Lower bounds from spin-reflection positivity for an acyclic C₁₁H₁₃ non-Kekulé triradical in the Pariser–Parr–Pople model

The molecule is C₁₁H₁₃, with the SMILES [CH2]C([CH2])=CC(=C)C([CH2])=CC=C. Its 11 carbons, numbered in that order, have one π orbital each, and the 10 bonds are 1–2–3, 4–5–6, 7–8, 9–10–11, 2–4, 5–7 and 7–9. The Hamiltonian is H = −t Σ hᵢⱼ + U Σ nᵢ↑nᵢ↓ + Σ Vᵢⱼ(nᵢ − 1)(nⱼ − 1), where hᵢⱼ = Σσ (c†ᵢσ cⱼσ + h.c.) hops along a bond. Here t = 2.4 eV and U = 11.13 eV. The geometry is idealized as flat, with bonds of 1.4 Å and 120° angles; 1–2–4–5, 2–4–5–7, 4–5–7–9, 5–7–9–10 and 7–9–10–11 are trans. The last sum has each pair of atoms once. At r Å apart, Vᵢⱼ is the Mataga–Nishimoto form U/(1 + Ur/14.4) rounded to 0.01 eV, which at the shortest distances gives 5.35 eV at 1.40 Å, 3.87 eV at 2.425 Å and 3.52 eV at 2.80 Å.

E(M) is the lowest energy of this finite lattice model with 11 π electrons and Sᶻ = M, that is, with total spin at least M. We certify these energies and the spin gap.

Bounds are rounded outwards (lower ones down, upper ones up), unless marked ≈. Differences and percentages come from the printed numbers.

Atoms 1, 3, 4, 6, 7 and 10 form one sublattice, against five in the other, and we start from half the difference, M = 1/2. Exchange particles and holes for the down spins, with a sign on one sublattice. A state becomes a 462×462 matrix W, indexed by the occupations a of six up electrons and b of six down holes. H acts as L(W) = TW + WT + D∘W, where T is the spinless hopping, ∘ multiplies entries, and D(a, b) = ½Σᵢⱼ Vᵢⱼ(aᵢ − bᵢ)(aⱼ − bⱼ) with Vᵢᵢ = 11.13 eV. Moving one electron from atom 1 to 2 costs D = 11.13 − 5.35 = 5.78 eV. The matrix V has no eigenvalue below 4.57 eV, so the cross term −a·Vb is minus a Gram matrix.

Replacing a Hermitian W by |W| can't raise that term and changes no other, so some lowest state has W₀ ⪰ 0 (Lieb). If W ≻ 0 and L(W) ⪰ eW, then E(1/2) tr(W₀W) = tr(W₀L(W)) ≥ e tr(W₀W). This matrix form of Barta's bound needs only 462×462 factorizations for 213,444 amplitudes. The Hückel levels are ±5.176, ±4.157, ±3.153, ±1.894 and 0 (three times) eV. W = 1 has L(W) = 2T, so the lowest six give e ≈ 2×(−14.380) = −28.760 eV. The best determinant found gives −15.82979 eV and a converged Lanczos vector −17.41056 eV. Errors below are measured from the latter, as shares of the correlation energy between the two, 1.58077 eV.

The matrix exp(−βT) is a projected spin-density-wave state, and multiplying its entries by exp(−gD), a Jastrow factor, keeps it positive (β and g are in 1/eV). With tr W² = 1 and δ = 10⁻⁷ added to the diagonal, the largest e and the Rayleigh quotient bracket E(1/2) (a dash is below −100):

β | g = 0 | g = 0.02 | g = 0.05 | g = 0.07 | g = 0.1
0.15 | [−20.9, −13.0] | [−21.4, −12.2] | [−22.2, −10.9] | [−22.7, −10.1] | [−23.4, −8.8]
0.3 | [−62, −16.1] | [−25.1, −16.1] | [−19.3, −15.6] | [−19.8, −15.0] | [−20.6, −13.9]
0.4 | [–, −16.1] | [−53, −16.58] | [−19.3, −16.64] | [−18.8, −16.3] | [−19.6, −15.5]
0.7 | [–, −15.1] | [–, −16.1] | [−35, −16.97] | [−23.3, −17.18] | [−19.4, −16.97]
1.5 | [–, −14.1] | [–, −15.2] | [−60, −16.44] | [−44, −16.89] | [−34, −17.03]
3 | [–, −13.8] | [–, −15.0] | [−79, −16.2] | [−64, −16.77] | [−51, −16.96]

The best lower bound here, at β = 0.4 and g = 0.07, errs by 88%, and the best upper bound, at β = 0.7 and g = 0.07, by 15%. Lanczos vectors grown from W = 1 needn't be positive, so δ is tuned for their lower bounds.

steps | least eigenvalue of W | δ | E(1/2) ≥ | error | E(1/2) ≤ | error
4 | −0.02 | 0.03 | −20.46 | 193% | −15.004 | 152%
8 | −0.009 | 0.03 | −19.94 | 160% | −17.201 | 13%
12 | −0.003 | 0.03 | −21.88 | 283% | −17.386 | 1.6%
16 | −0.001 | 0.01 | −22.47 | 320% | −17.399 | 0.73%
24 | −3×10⁻⁴ | 0.003 | −19.64 | 141% | −17.4035 | 0.45%
32 | −3×10⁻⁴ | 0.001 | −21.36 | 250% | −17.4065 | 0.26%
48 | −5×10⁻⁵ | 3×10⁻⁴ | −17.81 | 25% | −17.41055 | 0.00063%

After 136 Lanczos steps, W's eigenvalues begin 0.713, 0.381, 0.306, 0.192 and 0.169. With δ = 10⁻⁹ it proves −17.41057 ≤ E(1/2) ≤ −17.41056 eV, in 4.5 s. Other sectors go the same way.

M | size of W | free electrons | E(M) ≥ | E(M) ≤ | E(M) − E(M − 1)
1/2 | 462 | −28.760 | −17.4106 | −17.4105 | –
3/2 | 330 | −28.760 | −17.3278 | −17.3277 | [0.0827, 0.0829]
5/2 | 165 | −24.972 | −15.0777 | −15.0776 | [2.2500, 2.2502]
7/2 | 55 | −18.666 | −11.2019 | −11.2018 | [3.8757, 3.8759]
9/2 | 11 | −10.352 | −6.1093 | −6.1092 | [5.0925, 5.0927]
11/2 | 1 | 0.000 | 0.0000 | 0.0000 | [6.1092, 6.1093]

So the ground state is a doublet, and the lowest state of higher spin is 0.0827 to 0.0829 eV above it, against 0.000 eV for free electrons.